Handy–Bessis bounds for the well x⁶ − 0.25x⁵ + x

A particle on the whole line has H = p² + V, with V = x⁶ − 0.25x⁵ + x and ħ = 2m = 1. Bound the lowest level, E₀.

Bounds, including derived ones, are rounded outwards (lower ones down, upper ones up). Widths come from the printed numbers.

The lowest state has no node, so μₜ = ∫xᵗψ dx are the moments of a positive measure. For a test function h, (H − E)h = R with
  R = −h″ + (x⁶ − 0.25x⁵ + x − E)h.
At E = E₀, ∫Rψ dx = 0. Taking h = xᵗ gives
  μₜ₊₆ − 0.25μₜ₊₅ + μₜ₊₁ − Eμₜ − t(t − 1)μₜ₋₂ = 0
With μ₀ = 1, in terms of E, μ₁, μ₂, μ₃, μ₄ and μ₅,
  μ₆ = E − μ₁ + 0.25μ₅
  μ₇ = (4E − 4μ₁ + 16Eμ₁ − 16μ₂ + μ₅)/16
  μ₈ = (128 + 4E − 4μ₁ + 16Eμ₁ − 16μ₂ + 64Eμ₂ − 64μ₃ + μ₅)/64
  μ₉ = (128 + 4E + 1532μ₁ + 16Eμ₁ − 16μ₂ + 64Eμ₂ − 64μ₃ + 256Eμ₃ − 256μ₄ + μ₅)/256

Their Hankel matrix must be positive. For instance,
  μ₄μ₆ − μ₅² = Eμ₄ − μ₁μ₄ + 0.25μ₄μ₅ − μ₅² ≥ 0
  μ₆μ₈ − μ₇² = (32E − 32μ₁ − 4E²μ₁ + 4Eμ₂ + 16E²μ₂ − 16Eμ₃ + 8μ₅ + 4Eμ₁² − 16E²μ₁² − 4μ₁μ₂ + 16Eμ₁μ₂ + 16μ₁μ₃ − Eμ₁μ₅ − 16μ₂² + μ₂μ₅ + 4Eμ₂μ₅ − 4μ₃μ₅)/16 ≥ 0
Where that fails, some h has R > 0, which the integral above forbids at E₀. At E = 0.2,
  h = x⁴ + x³ − 6x² − 2x + 14
  h″ = 12x² + 6x − 12
  R = x¹⁰ + 0.75x⁹ − 6.25x⁸ − 0.5x⁷ + 14.5x⁶ − 2.5x⁵ + 0.8x⁴ − 6.2x³ − 12.8x² + 8.4x + 9.2
R is positive, with minimum 1.1 at x ≈ −0.723. As h > 0 too, the local energy E + R/h exceeds E, and E₀ > 0.2 (Barta).
At E = 1.7,
  h = x⁶ − 10x⁴ − x³ + 40x² + x − 53
  h″ = 30x⁴ − 120x² − 6x + 80
  R = x¹² − 0.25x¹¹ − 10x¹⁰ + 1.5x⁹ + 40.25x⁸ − 8x⁷ − 54.95x⁶ + 3.25x⁵ − 14x⁴ + 41.7x³ + 53x² − 48.7x + 10.1
R is positive, with minimum 1.0 at x ≈ 0.350. Here h changes sign at x ≈ −1.51 and 1.70. Kept only where h < 0, so that hR < 0, the test function is a trial state of energy below E, so E₀ < 1.7.
The table has the best bounds found as more moments are used, each with an exactly checked h. Diagonalization guides the search for E. The interval's width is relative to the first excitation energy, E₁ − E₀ ≈ 3.28.

moments up to | matrix size | E₀ | width | seconds
x⁶ | 4 | ≥ −0.6 | — | 0.02
x⁸ | 5 | ≥ −0.6 | — | 0.03
x¹⁰ | 6 | ≥ 0.4 | — | 0.03
x¹² | 7 | [0.91, 1.50] | 0.18 | 0.05
x¹⁴ | 8 | [0.91, 1.14] | 0.070 | 0.05
x¹⁶ | 9 | [1.02, 1.131] | 0.034 | 0.07
x²⁰ | 11 | [1.067, 1.091] | 0.0073 | 0.1
x²⁴ | 13 | [1.0840, 1.0873] | 0.0010 | 0.1
x²⁸ | 15 | [1.08461, 1.08501] | 1.2×10⁻⁴ | 0.2
x³² | 17 | [1.084810, 1.084870] | 1.8×10⁻⁵ | 0.3
x⁴⁰ | 21 | [1.0848517, 1.08485288] | 3.6×10⁻⁷ | 0.5

Any positive factor may multiply both the measure and the test function, which changes the recursion. With moments up to x¹⁴, and factors scaled to the diagonalized state's size:

factor | E₀ | width
exp(−0.3x²) | [1.01, 1.18] | 0.052
exp(−0.8x²) | [1.059, 1.20] | 0.043
exp(−2x²) | [1.043, 1.16] | 0.036
exp(−0.2x⁴) | [1.055, 1.18] | 0.038
exp(−0.5x⁴) | ≤ 1.130 | —
exp(−x⁴) | ≤ 1.27 | —

With the factor exp(−2x²),
  R = −h″ + 8xh′ + (x⁶ − 0.25x⁵ − 16x² + x + 4 − E)h
  μₜ₊₆ − 0.25μₜ₊₅ − 16μₜ₊₂ + μₜ₊₁ + [4(2t + 1) − E]μₜ − t(t − 1)μₜ₋₂ = 0
At E = 1.02,
  h = x⁶ − 0.6x⁵ + 2.6x⁴ − x³ + 4x² − 0.8x + 2.7
  h′ = 6x⁵ − 3x⁴ + 10.4x³ − 3x² + 8x − 0.8
  h″ = 30x⁴ − 12x³ + 31.2x² − 6x + 8
  R = x¹² − 0.85x¹¹ + 2.75x¹⁰ − 1.65x⁹ − 11.75x⁸ + 8.8x⁷ + 11.68x⁶ − 7.863x⁵ − 4.052x⁴ + 1.82x³ + 0.72x² − 0.084x + 0.046
R is positive, with minimum 0.044 at x ≈ 0.0503. Also h > 0, so E₀ > 1.02.
At E = 1.2,
  h = x⁸ − 2.5x⁶ + x⁵ − 4x⁴ + 2x³ − 7.4x² + 1.6x − 5.16
  h′ = 8x⁷ − 15x⁵ + 5x⁴ − 16x³ + 6x² − 14.8x + 1.6
  h″ = 56x⁶ − 75x⁴ + 20x³ − 48x² + 12x − 14.8
  R = x¹⁴ − 0.25x¹³ − 2.5x¹² + 1.625x¹¹ − 20.25x¹⁰ + 4x⁹ + 98.9x⁸ − 15.05x⁷ − 123.56x⁶ + 8.09x⁵ + 56.2x⁴ + 0.6x³ − 6.96x² + 0.12x + 0.352
R is positive, with minimum 0.026 at x ≈ −0.316. Here h changes sign at x ≈ −2.13 and 1.86, so E₀ < 1.2.

moments up to | E₀ with this factor | width | seconds
x⁶ | ≥ −21.3 | — | 0.02
x⁸ | [−6.8, 4.4] | 3.4 | 0.04
x¹⁰ | [0.4, 2.2] | 0.55 | 0.04
x¹² | [1.040, 1.45] | 0.13 | 0.05
x¹⁴ | [1.043, 1.16] | 0.036 | 0.06
x¹⁶ | [1.049, 1.0894] | 0.012 | 0.06
x²⁰ | [1.0842, 1.0882] | 0.0012 | 0.09
x²⁴ | [1.08455, 1.08492] | 1.1×10⁻⁴ | 0.1
x²⁸ | [1.084846, 1.084882] | 1.1×10⁻⁵ | 0.2
x³² | [1.0848496, 1.0848531] | 1.1×10⁻⁶ | 0.3
x⁴⁰ | [1.08485246, 1.08485250] | 1.2×10⁻⁸ | 0.4

Perturbation theory about the oscillator 2.56x², whose lowest state is exp(−0.8x²), multiplies that state by 1 + h₁ + h₂ + …, with
  h₁ = (−30900x + 21027x² + 4000x³ − 15000x⁴ + 1920x⁵ − 6400x⁶)/122880
Its partial sums, of the terms as rounded, compare with the best bounds on E₀ as follows.

order | energy term | sum | (sum − nearer bound)/(E₁ − E₀)
0 and 1 | 25759/20480 ≈ 1.258 | 1.258 | 0.053
2 | ≈ −0.583 | 0.675 | −0.12
3 | ≈ 4.151 | 4.826 | 1.1
4 | ≈ −60.237 | −55.411 | −17

Let E* be the lowest level for V = x⁶ − 0.125x⁵ + x. With test functions exp(−2x²) h,
  R = −h″ + 8xh′ + (x⁶ − 0.125x⁵ − 16x² + x + 4 − E)h
  μₜ₊₆ − 0.125μₜ₊₅ − 16μₜ₊₂ + μₜ₊₁ + [4(2t + 1) − E]μₜ − t(t − 1)μₜ₋₂ = 0
  μ₆ = −4 + E − μ₁ + 16μ₂ + 0.125μ₅
  μ₇ = (−32 + 8E − 776μ₁ + 64Eμ₁ + 64μ₂ + 1024μ₃ + μ₅)/64
  μ₈ = (992 + 8E − 776μ₁ + 64Eμ₁ − 10176μ₂ + 512Eμ₂ + 512μ₃ + 8192μ₄ + μ₅)/512
At E = 1,
  h = x⁶ − 0.7x⁵ + 2.5x⁴ − x³ + 3.8x² − 0.8x + 2.55
  h′ = 6x⁵ − 3.5x⁴ + 10x³ − 3x² + 7.6x − 0.8
  h″ = 30x⁴ − 14x³ + 30x² − 6x + 7.6
  R = x¹² − 0.825x¹¹ + 2.5875x¹⁰ − 1.3125x⁹ − 12.075x⁸ + 10.925x⁷ + 12.95x⁶ − 11.91875x⁵ − 4.3x⁴ + 3.6x³ + 0.6x² − 0.25x + 0.05
R is positive, with minimum 0.034 at x ≈ 0.116. Also h > 0, so E* > 1.
At E = 2.7,
  h = x⁴ − 3x² + 0.5x − 3
  h′ = 4x³ − 6x + 0.5
  h″ = 12x² − 6
  R = x¹⁰ − 0.125x⁹ − 3x⁸ + 0.875x⁷ − 19.0625x⁶ + 1.375x⁵ + 81.3x⁴ − 11x³ − 15.4x² + 1.65x + 2.1
R is positive, with minimum 1.2 at x ≈ −0.293. Here h changes sign at x ≈ −2.00 and 1.89, so E* < 2.7.
Moments up to x⁴⁰ put E* in [1.06908179, 1.06908184], and E* − E₀ in [−0.01577071, −0.01577062].